⁸⁸Ru in the g9/2–d5/2 shell model with a Gaussian force

⁸⁸Ru is modelled as four protons and four neutrons outside an inert ⁸⁰Zr core, in the finite basis of the orbits 0g9/2 and 1d5/2 at ε = 0 and 3 MeV. They interact only through the force v exp(−r₁₂²/(0.8 b)²), for oscillator orbitals of length b, with v = −48, −32, 16 and 80 MeV in triplet-even, singlet-even, triplet-odd and singlet-odd states. Bound the ground-state energy E, the lowest of 204,514 levels.

Bounds are rounded outwards (lower ones down, upper ones up). Gaps come from the printed numbers, and each set of other percentages is rounded to sum to 100%, counting any unlisted rest.

Diagonal elements of the interaction V, in MeV:
g9/2–g9/2, J = 0…9: −1.01, 0.66, −0.24, 0.02, −0.09, −0.19, −0.03, −0.50, 0.01, −1.62
g9/2–d5/2, J = 2…7: 0.45, −0.21, 0.04, −0.51, −0.03, −1.57 (T = 0) and −0.53, 0.03, −0.16, 0.07, −0.06, 0.23 (T = 1)
d5/2–d5/2, J = 0…5: −0.92, 0.02, −0.18, −0.39, −0.04, −1.30
Between J = 0 pairs in g9/2, d5/2, V ≈ [−1.01, −0.42; −0.42, −0.92].

Average over all determinants of protons (g9/2)⁴, neutrons (g9/2)⁴. Pair counts times means of the unrounded V, isospin 0 then 1, are 8.8·(−0.6960) + 19.2·(−0.0705) for g9/2–g9/2. With Σε = 0, this centroid gives E ≤ −7.47.

H is the sum over 28 pairs of V + (ε₁ + ε₂)/7, whose lowest eigenvalues, with their (J, T), are at least −1.623 (9, 0), −1.408 (7, 0), −1.171 (0, 1) and −0.777 (5, 0). So E ≥ 28·(−1.623) ≥ −45.45.

Minimizing ⟨H⟩ over two-body density matrices that obey necessary conditions gives a lower bound. Coupled to good angular momentum, the matrix has 44 entries. D, Q and G require ⟨O†O⟩ ≥ 0 for O = aa, a†a† and a†a, and T1 and T2 require ⟨O†O + OO†⟩ ≥ 0 for a†a†a† and a†a†a, in blocks labelled by the rank and isospin of O. Where a row's optimum clearly violates a block not yet imposed, one is named.
conditions | blocks, largest size | E ≥ | gap | violated eigenvalue | time
D | 16, 3 | −45.43 | 678% | G(0, 1): −2.4 | 20 ms
DQ | 32, 3 | −45.43 | 678% | G(0, 1): −2.4 | 30 ms
DG | 36, 4 | −15.00 | 54% | T2(9/2, 1/2): −0.19 | 60 ms
DQG | 52, 4 | −15.00 | 54% | T2(9/2, 1/2): −0.19 | 70 ms
+T1 | 76, 16 | −15.00 | 54% | T2(9/2, 1/2): −0.19 | 0.2 s
+T2 | 103, 50 | −13.05 | 14% | – | 0.8 s
From above, Hartree–Fock (0.2 s) gives −11.41 and diagonalization (204,514 states, 19 s) gives −12.35. So −13.05 ≤ E ≤ −12.35 MeV, with the lower bound from the +T2 row, whose own certificate isn't printed. Gaps to that upper bound are shares of 4.88 MeV, the trial state's gain below the centroid.

In the trial state, the DQG certificate's squares make up its gap of 2.65 MeV (G 71%, D 29%). Of its 20 G blocks, these matter most. Listed, from unrounded values, are the lowest eigenvalue at the DQ optimum, the MeV lost if the block is dropped, its squares' value in the trial state, and the main transitions in its leading square.
block | eigenvalue | loss | value | transitions
(0, 1) | −2.40 | 7.9 | 0.004 | 52% d5/2→d5/2, 48% g9/2→g9/2
(1, 1) | −1.89 | 4.0 | 0.80 | 52% g9/2→g9/2, 48% d5/2→d5/2
(3, 0) | 0.00 | 0.47 | 0.06 | 68% d5/2→g9/2, 20% g9/2→g9/2, 10% d5/2→d5/2
(7, 0) | 0.00 | 0.45 | 0.18 | 99% g9/2→g9/2
(5, 0) | 0.00 | 0.42 | 0.11 | 69% d5/2→g9/2, 26% g9/2→g9/2, 4% g9/2→d5/2
(3, 1) | −0.42 | 0.13 | 0.51 | 36% d5/2→d5/2, 33% g9/2→g9/2, 30% d5/2→g9/2
(2, 1) | −1.13 | 0.099 | 0.07 | 90% d5/2→g9/2, 6% d5/2→d5/2, 4% g9/2→g9/2
(9, 0) | 0.40 | 0.083 | 0.03 | 100% g9/2→g9/2

The orbits' occupations (uncertified), and the number of pairs in the fullest J = 0 isotriplet, with I the total spin:
optimum | g9/2 | d5/2 | pairs | ⟨I²⟩
DQ | 8.00 | <0.001 | <0.001 | 1332.0
DQG | 7.62 | 0.38 | 3.31 | 149.4
+T1 | 7.62 | 0.38 | 3.31 | 149.4
+T2 | 7.75 | 0.25 | 2.40 | 79.4
Hartree–Fock | 8.00 | <0.001 | 0 | 600.0
diagonalization | 7.88 | 0.12 | 3.01 | 0.0

With ⟨H⟩ ≤ −12.35 added, the last rung proves that the lowest state has, on average, 7.11 to 8.00 nucleons in g9/2 and 0.00 to 0.89 in d5/2.